Model of an ion on a combination sideband and a blue sideband with a Stark term and a Kerr term: bounds on ⟨a†a⟩

A doublet (σz = ±1, σ₊ = σ₋† = |↑⟩⟨↓|) couples to untruncated oscillators a and b. In units of a's quantum,
H = a†a + b†b + σz + 0.1σz a†a + 0.1a†²a² + 0.1(abσ₊ + a†b†σ₋) + 1.5(a†σ₊ + aσ₋).
Enclose ⟨a†a⟩ in the lowest of the states that H connects to |0,0,↓⟩ (no quanta in a, none in b).

Bounds, which may include a small safety margin, are rounded outwards (lower ones down, upper ones up), and pivots are rounded down. Widths come from the printed numbers.

abσ₊ annihilates |0,0,↓⟩, and a†σ₊ and a†b†σ₋ alternately generate |0,0,↓⟩, |1,0,↑⟩, |2,1,↓⟩, |3,1,↑⟩, |4,2,↓⟩, …. In this chain d(n) = ⟨n|H|n⟩ and β(n) = ⟨n−1|H|n⟩², counting sites from 0.
|2j,j,↓⟩: d(2j) = 2j + j − 1 − 0.1(2j) + 0.1(2j)(2j−1) = 0.4j² + 2.6j − 1, β(2j) = 0.01j(2j).
|2j+1,j,↑⟩: d(2j+1) = (2j+1) + j + 1 + 0.1(2j+1) + 0.1(2j+1)(2j) = 0.4j² + 3.4j + 2.1, β(2j+1) = 2.25(2j+1).
Thus d = −1, 2.1, 2, 5.9, 5.8, 10.5, 10.4, 15.9, … and β = 0, 2.25, 0.02, 6.75, 0.08, 11.25, 0.18, 15.75, ….

The lowest state is a trial state for H + εa†a, whose lowest level therefore obeys E(ε) ≤ E(0) + ε⟨a†a⟩. So E(0) is needed from above, and E(±ε) from below. The state ψ = (200, −81, 4, −1) has Σψ² = 46578 and Σdψ² = −40000 + 13778.1 + 32 + 5.9 = −26184, and the links subtract 2(16200√2.25 + 324√0.02 + 4√6.75) ≥ 48712.4, so ⟨H⟩ ≤ (−26184 − 48712.4)/46578 ≤ −1.6079. Its own value of a†a, (6561 + 32 + 3)/46578 ≈ 0.142, is no bound.

For ε = 0.05, d(2j) = 0.4j² + 2.7j − 1 and d(2j+1) = 0.4j² + 3.5j + 2.15. For any weight q > 0, a link can lower the energy by at most qψ(n)² + (β/q)ψ(n−1)², by a completed square. So H ≥ diag R, with R(n) = d(n) − q(n) − β(n+1)/q(n+1) and q(0) = 0. The weights q(2j) = 2j and q(2j+1) = 2(2j+1) give
R(2j) = 0.4j² + 2.7j − 1 − 2j − 1.125 = 0.4j² + 0.7j − 2.125,
R(2j+1) = 0.4j² + 3.5j + 2.15 − 2(2j+1) − 0.01(j+1) = 0.4j² − 0.51j + 0.14.
Beyond site 3, R(n) ≥ R(5) = 0.72 ≥ x = −1.6011, so there the pivots of H − x, eliminated inwards by p(n) = d(n) − x − β(n+1)/p(n+1), are at least q(n). From q(4) = 4, rounding down:
p(3): 7.6511 − 0.08/4 → 7.6311
p(2): 3.7011 − 6.75/7.6311 → 2.8165
p(1): 3.7511 − 0.02/2.8165 → 3.7439
p(0): 0.6011 − 2.25/3.7439 → 0.0001
All are positive, so E(0.05) ≥ −1.6011.

For ε = −0.05, d(2j) = 0.4j² + 2.5j − 1 and d(2j+1) = 0.4j² + 3.3j + 2.05. The same q gives R(2j) = 0.4j² + 0.5j − 2.125 and R(2j+1) = 0.4j² − 0.71j + 0.04. Beyond site 3, R(n) ≥ R(5) = 0.22 ≥ x = −1.6153, and from q(4) = 4:
p(3): 7.3653 − 0.08/4 → 7.3453
p(2): 3.5153 − 6.75/7.3453 → 2.5963
p(1): 3.6653 − 0.02/2.5963 → 3.6575
p(0): 0.6153 − 2.25/3.6575 → 0.0001
So E(−0.05) ≥ −1.6153.

Hence ⟨a†a⟩ ≥ (−1.6011 + 1.6079)/0.05 = 0.136 and ⟨a†a⟩ ≤ (−1.6079 + 1.6153)/0.05 = 0.148. With more digits in the energies, and ⟨a†a⟩ ≈ 0.142 as the scale:
last site kept | ε | lower | upper | width/⟨a†a⟩
1 | ±0.1 | 0.124 | 0.159 | 0.25
1 | ±0.01 | −0.01 | 0.29 | 2.1
1 | ±0.001 | −1.27 | 1.56 | 20
3 | ±0.1 | 0.1390 | 0.1450 | 0.042
3 | ±0.01 | 0.14157 | 0.14235 | 0.0055
3 | ±0.001 | 0.1410 | 0.1430 | 0.014
5 | ±0.1 | 0.1390 | 0.1450 | 0.042
5 | ±0.01 | 0.14167 | 0.14226 | 0.0042
5 | ±0.001 | 0.141932 | 0.141992 | 4.2e-4

The curvature −E″(0) ≈ 0.058 adds about 0.058|ε| to the width at small ε, while errors in the energies are divided by |ε|. From the row with last site 5 and ε = ±0.001, 0.141932 ≤ ⟨a†a⟩ ≤ 0.141992.